Sturm sequences for a biaxial spin 7 in a field

A spin 7 has H = D(Sᶻ)² + bSᶻ + g[(S⁺)² + (S⁻)²]/2, in the sector of odd Sᶻ. Enclose the two lowest levels E₀ and E₁ for
  (a) D = −1, b = 8, g = 1
  (b) D = 1, b = 4, g = 3
  (c) D = −2, b = −3, g = 1
  (d) D = −2, b = −1, g = 1

Bounds are rounded outwards (lower ones down, upper ones up), and square roots are rounded up. Percentages come from the rounded numbers as printed, and are rounded up.

(a) In the states with Sᶻ = 2k − 7, for k = 0 to 7, H is tridiagonal, and the squared element from k to k + 1 is cₖ = g²(k + 1)(2k + 1)(7 − k)(13 − 2k). The diagonal is d = (−105, −65, −33, −9, 7, 15, 15, 7), and c = (91, 396, 675, 784, 675, 396, 91). With √c ≤ (9.6, 19.9, 26, 28, 26, 19.9, 9.6), Gershgorin gives E₀ ≥ −114.6. Gaussian elimination writes H − E as a sum of squares, weighted by the pivots q₀ = d₀ − E and qₖ₊₁ = dₖ₊₁ − E − cₖ/qₖ. By Sylvester's law of inertia, as many are negative as there are levels below E. They are exact fractions, shown rounded:
E | pivots (rounded) | levels below E
−108 | 3.00, 12.67, 43.74, 83.57, 105.62, 116.61, 119.60, 114.24 | 0
−107 | 2.00, −3.50, 187.14, 94.39, 105.69, 115.61, 118.57, 113.23 | 1
−76 | −29.00, 14.14, 14.99, 21.97, 47.32, 76.73, 85.84, 81.94 | 1
−75 | −30.00, 13.03, 11.62, 7.89, −17.34, 128.93, 86.93, 80.95 | 2
So −108 < E₀ < −107 and −76 < E₁ < −75. E₁ − E₀ is 32 to within 3.2%.

(b) The diagonal is d = (21, 5, −3, −3, 5, 21, 45, 77), and c = (819, 3564, 6075, 7056, 6075, 3564, 819). With √c ≤ (28.7, 59.7, 78, 84, 78, 59.7, 28.7), Gershgorin gives E₀ ≥ −165.
E | pivots (rounded) | levels below E
−135 | 156.00, 134.75, 105.55, 74.44, 45.22, 21.65, 15.40, 158.81 | 0
−134 | 155.00, 133.72, 104.35, 72.78, 42.05, 10.53, −159.38, 216.14 | 1
−72 | 93.00, 68.19, 16.74, −293.97, 101.00, 32.85, 8.52, 52.84 | 1
−71 | 92.00, 67.10, 14.88, −340.17, 96.74, 29.20, −6.04, 283.69 | 2
So −135 < E₀ < −134 and −72 < E₁ < −71. E₁ − E₀ is 63 to within 1.6%.

(c) The diagonal is d = (−77, −35, −9, 1, −5, −27, −65, −119), and c = (91, 396, 675, 784, 675, 396, 91). With √c ≤ (9.6, 19.9, 26, 28, 26, 19.9, 9.6), Gershgorin gives E₀ ≥ −128.6.
E | pivots (rounded) | levels below E
−121 | 44.00, 83.93, 107.28, 115.71, 109.22, 87.82, 51.49, 0.23 | 0
−120 | 43.00, 82.88, 106.22, 114.65, 108.16, 86.76, 50.44, −0.80 | 1
−80 | 3.00, 14.67, 44.00, 65.66, 63.06, 42.30, 5.64, −55.14 | 1
−79 | 2.00, −1.50, 334.00, 77.98, 63.95, 41.44, 4.44, −60.47 | 2
So −121 < E₀ < −120 and −80 < E₁ < −79. E₁ − E₀ is 41 to within 2.5%.

(d) The diagonal is d = (−91, −45, −15, −1, −3, −21, −55, −105), and c = (91, 396, 675, 784, 675, 396, 91). With √c ≤ (9.6, 19.9, 26, 28, 26, 19.9, 9.6), Gershgorin gives E₀ ≥ −114.6.
E | pivots (rounded) | levels below E
−107 | 16.00, 56.31, 84.97, 98.06, 96.00, 78.97, 46.99, 0.06 | 0
−106.9 | 15.90, 56.18, 84.85, 97.94, 95.90, 78.86, 46.88, −0.04 | 1
−93.2 | 2.20, 6.84, 20.27, 58.91, 76.89, 63.42, 31.96, −14.65 | 1
−93.1 | 2.10, 4.77, −4.98, 227.73, 86.66, 64.31, 31.94, −14.75 | 2
So −107 < E₀ < −106.9 and −93.2 < E₁ < −93.1. E₁ − E₀ is 13.8 to within 0.8%.